Matching powers in a factorization for a cosine potential between two walls

(a) A particle on 0 < θ < π, with ψ = 0 at both ends, has H = −d²/dθ² + V with V = −3 − (15/4) cos θ − (25/8) cos 2θ − (3/4) cos 3θ − (1/8) cos 4θ (ħ²/2m = 1). E₀ is its lowest energy. Choose the factorization so as to cancel as much of V as possible. Does it give E₀ exactly?
(b) As in (a), with V = −37/8 − 3 cos θ − (41/8) cos 2θ − (3/2) cos 3θ − (1/2) cos 4θ.
(c) As in (a), with V = −6 − (9/4) cos θ − (57/8) cos 2θ − (9/4) cos 3θ − (9/8) cos 4θ.

Bounds are rounded outwards (lower ones down, upper ones up). Percentages come from the rounded numbers as printed.

(a) Writing ψ = f(θ) sin θ turns H into −∇² + V on f, where ∇²f = f″ + 2f′ cot θ, with weight sin²θ, and V gains the constant 1. With c = cos θ ∈ [−1, 1] and the constant 1 included, V = −c⁴ − 3c³ − 21c²/4 − 3c/2 + 1.

For real W(θ), integrating ‖f′ + Wf‖² by parts gives H = A†A + U, with A = d/dθ + W and U = V + div W − W², where div W = W′ + 2W cot θ. As A†A ≥ 0, E₀ ≥ inf U, and a number lies under U if the difference can be written with no negative term. Take W = (ac + b) sin θ, and cancel the coefficients in U of
  c⁴: a² − 1 = 0, take a = 1
  c³: 2ab − 3 = 2b − 3 = 0, so b = 3/2

With W = (c + 3/2) sin θ,
  div W = 4c² + 9c/2 − 1 and W² = −c⁴ − 3c³ − 5c²/4 + 3c + 9/4
  U = −9/4
is constant. A annihilates χ = exp(−∫W), and χ is smooth and bounded. So E₀ = −9/4 exactly.

For comparison: take f = 1 + 2c + 2c², so that f′ = (−4c − 2) sin θ. Averaging over the normalized measure, ⟨cⁿ⁺²⟩/⟨cⁿ⟩ = (n + 1)/(n + 4) and odd moments vanish, so ⟨c²⟩ = 1/4, ⟨c⁴⟩ = 1/8, ⟨c⁶⟩ = 5/64 and ⟨c⁸⟩ = 7/128. Then
  norm = ⟨4c⁴ + 8c³ + 8c² + 4c + 1⟩ = 1/2 + 2 + 1 = 7/2
  kinetic = ⟨−16c⁴ − 16c³ + 12c² + 16c + 4⟩ = −2 + 3 + 4 = 5
  potential = ⟨−4c⁸ − 20c⁷ − 53c⁶ − 76c⁵ − 63c⁴ − 28c³ − 13c²/4 + 5c/2 + 1⟩ = −7/32 − 265/64 − 63/8 − 13/16 + 1 = −771/64
and E₀ ≤ (5 − 771/64)/(7/2) = −451/224 < −2.01. That is too high by 2.8% of the zero-point energy (8.50).

(b) With c = cos θ ∈ [−1, 1] and the constant 1 included, V = −4c⁴ − 6c³ − 25c²/4 + 3c/2 + 1.

Take W = (ac + b) sin θ, and cancel the coefficients in U of
  c⁴: a² − 4 = 0, take a = 2
  c³: 2ab − 6 = 4b − 6 = 0, so b = 3/2

With W = (2c + 3/2) sin θ,
  div W = 8c² + 9c/2 − 2 and W² = −4c⁴ − 6c³ + 7c²/4 + 6c + 9/4
  U = −13/4
is constant. A annihilates χ = exp(−∫W), and χ is smooth and bounded. So E₀ = −13/4 exactly.

For comparison: take f = 1 + 2c + 3c², so that f′ = (−6c − 2) sin θ. Averaging over the normalized measure, ⟨cⁿ⁺²⟩/⟨cⁿ⟩ = (n + 1)/(n + 4) and odd moments vanish, so ⟨c²⟩ = 1/4, ⟨c⁴⟩ = 1/8, ⟨c⁶⟩ = 5/64 and ⟨c⁸⟩ = 7/128. Then
  norm = ⟨9c⁴ + 12c³ + 10c² + 4c + 1⟩ = 9/8 + 5/2 + 1 = 37/8
  kinetic = ⟨−36c⁴ − 24c³ + 32c² + 24c + 4⟩ = −9/2 + 8 + 4 = 15/2
  potential = ⟨−36c⁸ − 102c⁷ − 673c⁶/4 − 275c⁵/2 − 127c⁴/2 − 4c³ + 39c²/4 + 11c/2 + 1⟩ = −63/32 − 3365/256 − 127/16 + 39/16 + 1 = −5021/256
and E₀ ≤ (15/2 − 5021/256)/(37/8) = −3101/1184 < −2.619. That is too high by 5.5% of the zero-point energy (11.5).

(c) With c = cos θ ∈ [−1, 1] and the constant 1 included, V = −9c⁴ − 9c³ − 21c²/4 + 9c/2 + 1.

Take W = (ac + b) sin θ, and cancel the coefficients in U of
  c⁴: a² − 9 = 0, take a = 3
  c³: 2ab − 9 = 6b − 9 = 0, so b = 3/2

With W = (3c + 3/2) sin θ,
  div W = 12c² + 9c/2 − 3 and W² = −9c⁴ − 9c³ + 27c²/4 + 9c + 9/4
  U = −17/4
is constant. A annihilates χ = exp(−∫W), and χ is smooth and bounded. So E₀ = −17/4 exactly.

For comparison: take f = 1 + 2c + 6c², so that f′ = (−12c − 2) sin θ. Averaging over the normalized measure, ⟨cⁿ⁺²⟩/⟨cⁿ⟩ = (n + 1)/(n + 4) and odd moments vanish, so ⟨c²⟩ = 1/4, ⟨c⁴⟩ = 1/8, ⟨c⁶⟩ = 5/64 and ⟨c⁸⟩ = 7/128. Then
  norm = ⟨36c⁴ + 24c³ + 16c² + 4c + 1⟩ = 9/2 + 4 + 1 = 19/2
  kinetic = ⟨−144c⁴ − 48c³ + 140c² + 48c + 4⟩ = −18 + 35 + 4 = 21
  potential = ⟨−324c⁸ − 540c⁷ − 549c⁶ − 144c⁵ + 15c⁴ + 66c³ + 115c²/4 + 17c/2 + 1⟩ = −567/32 − 2745/64 + 15/8 + 115/16 + 1 = −3235/64
and E₀ ≤ (21 − 3235/64)/(19/2) = −1891/608 < −3.1. That is too high by 7.9% of the zero-point energy (14.5).